Al–H stretches of fluoroalumane with 2 quanta

In fluoroalumane (SMILES [F][AlH2]), take 2 Al–H bonds that share their Al atom, and no other motion. With Δrᵢ a bond's extension and Morse parameters a = 1.35 Å⁻¹, let xᵢ = aᵢΔrᵢ ∈ ℝ, pᵢ = −i∂/∂xᵢ and yᵢ = 1 − exp(−xᵢ). Masses, angles and B3LYP/def2-TZVPP force constants, rounded, give in cm⁻¹

H = 31.6(p₁² + p₂²) − 1.34p₁p₂ + 31000(y₁² + y₂²) + 920y₁y₂.

With eigenvalues E₀ ≤ E₁ ≤ … counted by multiplicity, enclose the cluster E₃ to E₅, in which the bonds share 2 quanta. All claims are about this model, not about experiment.

Bounds, including derived ones and the highest Ritz value, are rounded outwards (lower ones down, upper ones up), and the fraction paid for each cross term is rounded up. Percentages come from the printed numbers.

Uncoupled, the Morse levels are 1979.495(v + ½) − 31.6(v + ½)². In products of those states the cluster's diagonal energies are 5734.3 for |20⟩, |02⟩; 5798.4 for |11⟩. Moving one quantum gives elements such as ⟨20|H|11⟩ = −8.3; for harmonic bonds 1 and 2 with a single quantum it would be −0.67·31.32 + 460/31.32 = −6.3, where 31.32 is √(31000/31.6). The eigenvalues of this block are the usual local-mode estimate, and are not bounds.

To count levels, pay for each cross term out of its two squares (2|ab| ≤ a² + b²). That leaves 0.978 of the pᵢ² terms and 0.985 of the yᵢ² terms, so H is at least a sum of Morse oscillators with levels 1942.862(v + ½) − 30.9048(v + ½)². It gives E₃ ≥ 5627.7, which is 103 too low. But it has just 6 states with at most 2 quanta, and the lowest of the others, |03⟩, proves E₆ ≥ 7385.1.

That is 1584 above the highest Ritz value in those 6 products, 5800.78, so Temple's inequality, with that Ritz vector's variance, gives E₅ ≥ 5797.81. For the other levels it would divide by spacings inside the cluster. Lehmann's method needs only the outer gap: if (H − λ)(H − 7385.1) is negative on a j-dimensional space, then E_(6−j) > λ. The table gives the distance between Lehmann's and Ritz's bounds before rounding (but with their floating-point margins), for three levels and for the widest in the cluster, which is also given relative to the cluster's spread of 68.5.

quanta in the basis | functions | E₀ | E₃ | E₅ | widest | widest/spread | time
≤ 2 | 6 | 0.015 | 2.2 | 3.0 | 3.0 | 4.4% | 20 ms
≤ 4 | 15 | 5.1×10⁻⁵ | 0.26 | 0.24 | 0.26 | 0.38% | 20 ms
≤ 6 | 28 | 5.2×10⁻⁷ | 0.0018 | 0.0018 | 0.0018 | 0.0026% | 30 ms
≤ 8 | 45 | 3.3×10⁻⁸ | 2.4×10⁻⁵ | 2.8×10⁻⁵ | 3.0×10⁻⁵ | 4.4×10⁻⁵% | 30 ms

The best enclosures are 1963.61125 ≤ E₀ ≤ 1963.61126 and the following. The last column is the Ritz state's weight on products with all quanta in one bond, uncertified.

level | enclosure | block's eigenvalue | which is | weight
E₃ | [5731.05159, 5731.05162] | 5732.006 | too high | 0.97
E₄ | [5733.50124, 5733.50128] | 5734.448 | too high | 1.00
E₅ | [5799.52162, 5799.52166] | 5800.454 | too high | 0.03

The same calculation encloses the lower clusters. The lowest 2 levels of a cluster span [12.006, 12.007] with 1 quantum and [2.4496, 2.4497] with 2. So for these Al–H bonds the span provably shrinks from 1 to 2 quanta.

Gaps and ratios use the printed bounds unless stated. Intermediate decimals and uncertified values are each rounded from full precision.